Quantum free energy of scalar vibrations on the stacked trellis lattice with two types of bond at T = 1/4

The infinite stacked trellis lattice has sites A and B in each cell (r₁,r₂,r₃). With a bare letter meaning cell 0, the bonds of type 1 are the translates of A–A(1,0,0), A–A(0,0,1), A–B, A–B(−1,0,0), B–B(1,0,0) and B–B(0,0,1); those of type 2 are the translates of A–B(0,−1,0). Each site has one displacement u, with mass 4 on A and 1 on B and a pinning energy (1/2)u². Bonds have energy ½κ(u − u′)², with κ = 2 on type 1 and 1 on type 2. With ħ and Boltzmann's constant 1, bound W, the excess of the quantum over the classical free energy per mode.

Bounds are rounded outwards (lower ones down, upper ones up), and the gaps between them come from the printed numbers.

W is the mean of g = T ln(sinh y/y), y = 2√x, over the eigenvalues x = ω² of D, the matrix of force constants with each row divided by the mass of its site. As a sum of T ln(1 + x/ν²) over Matsubara frequencies ν, g(x) has derivatives of alternating sign. The absolute entries of D map the site weights (1, 5) to (47/4, 115), at most 23 times as much, so x ≤ 23, and pinning gives x ≥ 1/4.

Site A has four springs of 2 to mass 4, two springs of 2 to mass 1 and one spring of 1 to mass 1, so Dᵢᵢ = 7/2 and (D²)ᵢᵢ = (7/2)² + 4×1/4 + 2×1 + 1/4 = 31/2.
Site B has two springs of 2 to mass 4, four springs of 2 to mass 1 and one spring of 1 to mass 4, so Dᵢᵢ = 14 and (D²)ᵢᵢ = 14² + 2×1 + 4×4 + 1/4 = 857/4.

For k = 0, 1, …, the moments mₖ = ⟨xᵏ⟩ begin 1, 35/4, 919/8, 7145/4, 959459/32, 33703125/64, 611575103/64. The means of (23 − x)xᵏ begin 57/4, 691/8, 6847/8, 355221/32, 10431989/64, 40899193/16. Those of (x − 1/4)xᵏ begin 17/2, 1803/16, 56241/32, 945169/32, 66446791/128, 2412597287/256, and with both factors 1325/16, 26697/32, 174187/16, 20508757/128.

A Gauss, Radau or Lobatto rule replaces the spectrum by a few weighted nodes with the same moments up to order K, fixing none, one or both ends of x's range as nodes. The others are the roots of a polynomial that is orthogonal under the weight which vanishes at those ends. The rule integrates a Hermite interpolant of g, whose remainder has one sign, so rules with a node at 1/4 give lower bounds and the others upper bounds.
K = 1: Lobatto gives (57/91) g(1/4) + (34/91) g(23) ≈ 0.025 + 0.620, so W ≥ 0.645.
   Gauss gives g(35/4), so W ≤ 0.862.
K = 2: Radau gives (613/1769) g(1/4) + 0.6535 g(1803/136) ≈ 0.014 + 0.752, so W ≥ 0.766.
   Radau gives 0.8413 g(691/114) + (613/3862) g(23) ≈ 0.555 + 0.263, so W ≤ 0.818.
K = 3: Lobatto gives 0.25585 g(1/4) + 0.65214 g(10.074) + 0.092008 g(23) ≈ 0.0103 + 0.6206 + 0.1527, so W ≥ 0.783.
   Gauss, from the roots of 2452x² − 49990x + 155739, gives 0.6136 g(3.838) + 0.3864 g(16.55) ≈ 0.285 + 0.517, so W ≤ 0.802.
K = 4: Radau, from the roots of x² − 23.659x + 106.89, gives 0.1459 g(1/4) + 0.5479 g(6.081) + 0.30618 g(17.578) ≈ 0.0059 + 0.3620 + 0.4260, so W ≥ 0.7939.
   Radau, from the roots of 1212308x² − 21570086x + 57932075, gives 0.544677 g(3.2965) + 0.413686 g(14.496) + 0.0416367 g(23) ≈ 0.2244 + 0.5059 + 0.0691, so W ≤ 0.7994.

Gaps are relative to the last row's midpoint, W ≈ 0.798, and some odd K are skipped.
K | W ≥ | W ≤ | gap/W
5 | 0.7963 | 0.7984 | 0.26%
6 | 0.79741 | 0.79814 | 0.091%
7 | 0.79763 | 0.79795 | 0.040%
8 | 0.79776 | 0.79790 | 0.018%
10 | 0.797825 | 0.797851 | 0.0033%
12 | 0.7978386 | 0.7978433 | 0.00059%
14 | 0.79784078 | 0.79784176 | 0.00012%
15 | 0.79784104 | 0.79784152 | 6.0×10⁻⁵%
These rules and 16 exact moments took 0.1 s. The Wigner–Kirkwood series begins 35/24 − 919/360 + 5716/567 − 959459/18900 ≈ −41.78, with growing terms. At K = 8, knowing only x ≤ 46 gives W ≤ 0.79793, and having no ceiling W ≤ 0.79795, which multiply the gap by 1.2 and 1.4. A floor of 0 in place of 1/4 gives W ≥ 0.79774, which multiplies it by 1.1.

Doubling the mass of every A changes the moments to 1, 63/8, 3481/32, 222021/128, 15016653/512, …, and K = 15 then gives 0.70700496 ≤ W′ ≤ 0.70700559. The reduced isotopic partition-function ratio r per A has ln r = 2(W − W′)/T, so 0.7266836 ≤ ln r ≤ 0.7266925, where Bigeleisen and Mayer's first-order formula gives 1.17.